Thermal correlation of the spin-½ Heisenberg antiferromagnet on the branched chain at T = 5

The infinite branched chain has sites A, B and C in each cell (x). With a bare letter meaning cell 0, the bonds of type 1 are the translates of A–C and A–C(−1); those of type 2 are the translates of A–B. Each site has Pauli matrices σ = (X, Y, Z), and H is the sum of σᵢ·σⱼ over bonds of type 1 and (1/4) σᵢ·σⱼ over bonds of type 2. Bound ⟨Z₁Z₂⟩, where spin 1 is on A and spin 2 is on C, in any equilibrium state at temperature T = 5 that has all of H's symmetries.

Bounds are rounded outwards (lower ones down, upper ones up), unless marked "about". Gaps come from the printed numbers.

In equilibrium no local operator a can lower the free energy, which gives the energy–entropy balance ⟨a†[H,a]⟩/T ≥ ⟨a†a⟩ ln(⟨a†a⟩/⟨aa†⟩). The right side is convex, and so at least its tangent (1 + t)⟨a†a⟩ − c⟨aa†⟩ whenever c ≥ eᵗ.

Number the nearby sites 3 = C(−1), 4 = B, 5 = A(1). Then [H, Z₁] = −2iY₁X₂ + 2iX₁Y₂ − 2iY₁X₃ + 2iX₁Y₃ − (1/2)iY₁X₄ + (1/2)iX₁Y₄, and so on. Symmetry, with complex conjugation, reduces the averages needed below to m₁ = ⟨Z₁Z₂⟩, m₂ = ⟨Z₁Z₅⟩, m₃ = ⟨Z₁Z₄⟩, m₄ = ⟨Z₂Z₃⟩ and m₅ = ⟨Z₂Z₄⟩. Each inequality is scaled to whole numbers.

For a lower bound:
a = X₂ − X₁ − iY₁Z₂ + iZ₁Y₂ has ⟨a†a⟩ = 4 − 12m₁, ⟨aa†⟩ = 4 + 4m₁ and ⟨a†[H,a]⟩ = 16 − 72m₁ + 12m₂ − 3m₃ + 12m₄ + 3m₅, and with t = 3/2, c = 9/2 gives 56 + 168m₁ + 12m₂ − 3m₃ + 12m₄ + 3m₅ ≥ 0.
The positive operator (1 − X₁X₅)(1 − Y₁Y₅) gives 1 − 3m₂ ≥ 0.
The positive operator (1 − X₂X₃)(1 − Y₂Y₃) gives 1 − 3m₄ ≥ 0.
Added with weights 1, 4, 4, these make 64 + 168m₁ − 3m₃ + 3m₅ ≥ 0. As no m exceeds 1 in size, m₁ ≥ −5/12, about −0.417.

For an upper bound:
a = X₁X₂ + Y₁Y₂ + Z₁Z₂ has ⟨a†a⟩ = 3 − 6m₁, ⟨aa†⟩ = 3 − 6m₁ and ⟨a†[H,a]⟩ = −24m₁ + 12m₂ − 3m₃ + 12m₄ + 3m₅, and with t = 0, c = 1 gives −8m₁ + 4m₂ − m₃ + 4m₄ + m₅ ≥ 0.
a = X₂ − X₁ + iY₁Z₂ − iZ₁Y₂ has ⟨a†a⟩ = 4 + 4m₁, ⟨aa†⟩ = 4 − 12m₁ and ⟨a†[H,a]⟩ = −16 − 40m₁ − 4m₂ − 3m₃ − 4m₄ − m₅, and with t = −1/4, c = 11/14 gives −107 − 715m₁ − 28m₂ − 21m₃ − 28m₄ − 7m₅ ≥ 0.
Added with weights 6, 1, these make −107 − 763m₁ − 4m₂ − 27m₃ − 4m₄ − m₅ ≥ 0. As no m exceeds 1 in size, m₁ ≤ −71/763, about −0.093.

Imposing this for every a on k connected sites, at 12 equally spaced t up to ±1.1, with stationarity and positive density matrices on k + 1 sites, is a semidefinite program. Gaps are relative to the size of a 14-site cluster's uncertified −0.22.
k | shapes of k sites | unknown averages | m₁ ≥ | m₁ ≤ | gap | time
1 | 3 | 2 | −1.000 | 0.004 | 456% | 0.3 s
2 | 2 | 5 | −0.376 | −0.143 | 106% | 0.2 s
3 | 3 | 18 | −0.288 | −0.170 | 54% | 0.8 s

At k = 3, the range is [−0.665, 0.334] without the balance inequalities, [−0.665, −0.170] with only the negative t, [−0.289, −0.124] with only the positive t, and [−0.304, −0.167] with four t up to ±0.9. Leaving out stationarity changes neither end by as much as 0.001. At other temperatures, with the t spaced to suit, it is [−0.056, −0.049] at T = 20, [−0.124, −0.095] at T = 10, [−0.555, −0.255] at T = 5/2 and [−0.658, −0.312] at T = 5/4.